The occupation of 3a₁ in plumbane from energy bounds alone

Plumbane, PbH₄, is a regular tetrahedron with twofold axes x, y and z. It has Pb–H = 1.77 Å. Ĥ is the Coulomb Hamiltonian of 8 electrons (18 more are frozen) in 8 orbitals: 2a₁² 3t₂⁶ of Hartree–Fock (RHF) in def2-TZVP (whose core potential replaces a further 60 electrons, not counted in the labels), and the span of their 4 most occupied MP2 natural virtuals. Its rounded integrals define a finite-basis problem, not the continuum one. Energies are in mEh, with totals counted from E(RHF) = −194.075 Eh. The Fock levels are 2a₁ −712, 3t₂ −430, 3a₁ 257 and 4t₂ 351. Percentages are uncertified weights of vectors in excitations i → a of the RHF determinant (only the largest are listed).

ψ is the lowest of 468 ¹A states (in D₂), and A is the occupation of 3a₁, the number of electrons in that orbital. Operators are projected on these states. Enclose ⟨A⟩ in ψ from the concavity of the lowest energy of Ĥ + λA, using a sharp floor under the second level and these trial states, found anew at each λ in fixed orbitals: configuration interaction truncated by excitation rank. Bounds are rounded outwards. Widths are taken from the printed bounds; other table entries, intermediate steps and diagnostics use unrounded values.

As exceptions, the worked example's bounds on ⟨A⟩, its δ, each λ* and ratios quoted in the text come from the printed numbers. The Ritz bound U is rounded up, and Temple's L down.

The RHF value is 0. A's spectrum lies between A₋ = 0 and A₊ = 2. With ψ as a trial state, the lowest ¹A level of Ĥ + λA obeys E₀(λ) ≤ E₀(0) + λ⟨A⟩. So ⟨A⟩ is enclosed by a Ritz bound U ≥ E₀(0) and Temple's L = E − σ²/(β − E) ≤ E₀(±λ), where E and σ are a trial state's mean energy and spread. β is the second level (at λ = 0, 79% 3t₂ → 4t₂) rounded down, and is proved by an untimed Cholesky factorization after lifting the lowest state. λ is in mEh.

CISDT (149 functions) has U = −57.40. At λ = 500, L = −44.019 − 50.642²/(472 + 44.019) ≈ −48.99, so ⟨A⟩ ≥ (−48.99 + 57.40)/500 ≈ 0.01. At λ = −200, L = −70.882 − 75.683²/(260 + 70.882) ≈ −88.20, so ⟨A⟩ ≤ (−57.40 + 88.20)/200 ≈ 0.16.
λ | E | σ | β | L | ⟨A⟩
−1000 | −1247.36 | 115 | −1259 | none | –
−500 | −272.94 | 120 | −285 | none | –
−200 | −70.88 | 75.7 | 260 | −88.20 | ≤ 0.16
−100 | −62.83 | 68.1 | 385 | −73.19 | ≤ 0.16
−50 | −59.89 | 65.3 | 413 | −68.92 | ≤ 0.24
0 | −57.41 | 63.0 | 429 | −65.58 | –
100 | −53.42 | 59.3 | 445 | −60.48 | ≥ −0.04
200 | −50.32 | 56.4 | 455 | −56.63 | ≥ 0.00
500 | −44.02 | 50.6 | 472 | −48.99 | ≥ 0.01
1000 | −38.16 | 45.4 | 484 | −42.10 | ≥ 0.01
2000 | −32.52 | 40.5 | 495 | −35.64 | ≥ 0.01

Summed over excited states, the uncertified curvature −E₀″(0) is χ = 2×0.0706²/540 (69% 3t₂ → 4t₂) + 2×0.0797²/647 (54% 2a₁ → 3a₁) + 2×0.200²/920 (36% 3t₂² → 3a₁²) + 2×0.112²/1189 (29% 2a₁ 3t₂ → 3a₁ 4t₂) + … ≈ 0.000157. If the uncertainty δ = U − L(0) = 8.18 and χ stayed constant, ±λ would give a width of 2δ/λ + χλ, which is least, 0.10, at λ* = √(16.36/0.000157) ≈ 320. At the two best λ, though, E − L is 5.0 and 17. Of the actual 0.15, rounding aside, about 56% comes from the errors of L, 34% from curvature and the rest from the error of U. Upper bounds E cannot replace L: doing so at λ = ±20 would claim [0.0444, 0.0472], and miss the true 0.0501.

For each trial space, trying round λ in a range set by λ*, the excitation gap and A's spread, and with the width in units of 0.0501, the distance from RHF's 0 to the uncertified true 0.0501:
trial | dimension | ms each | δ | λ* | best λ tried | lower | upper | width
RHF | 1 | <0.1 | 140 | 1300 | 2000, −200 | A₋ | 1.2 | 24
CISD | 45 | 0.3 | 10 | 360 | 1000, −200 | 0.01 | 0.18 | 3.4
CISDT | 149 | 1 | 8.2 | 320 | 500, −200 | 0.01 | 0.16 | 3.0
CISDTQ | 319 | 5 | 0.24 | 55 | ±50 | 0.042 | 0.060 | 0.36
CISDTQ5 | 423 | 10 | 0.14 | 42 | ±50 | 0.043 | 0.058 | 0.30
CISDTQ56 | 463 | 13 | 0.0010 | 3.6 | ±5 | 0.0494 | 0.0507 | 0.026

From CISDT to CISDTQ56, δ shrinks 8200-fold and the width 120-fold. The largest changes of occupation from RHF are 2a₁ −0.013, 3t₂ −0.108, 3a₁ +0.050 and 4t₂ +0.071 (uncertified).

Varying Pb–H, with new orbitals but λ kept near its best value above, CISDTQ56 gives:
Pb–H | RHF value | β − U | δ | λ | lower | upper
1.50 Å | 0 | 583 | 0.00020 | ±2 | 0.02108 | 0.02138
1.77 Å | 0 | 488 | 0.0010 | ±5 | 0.0494 | 0.0507
2.10 Å | 0 | 318 | 0.0099 | ±5 | 0.1317 | 0.1391
2.40 Å | 0 | 177 | 0.071 | ±10 | 0.281 | 0.315
2.80 Å | 0 | 79 | 0.45 | ±20 | 0.51 | 0.64

So ⟨A⟩ rises at each step from 1.50 Å to 2.80 Å.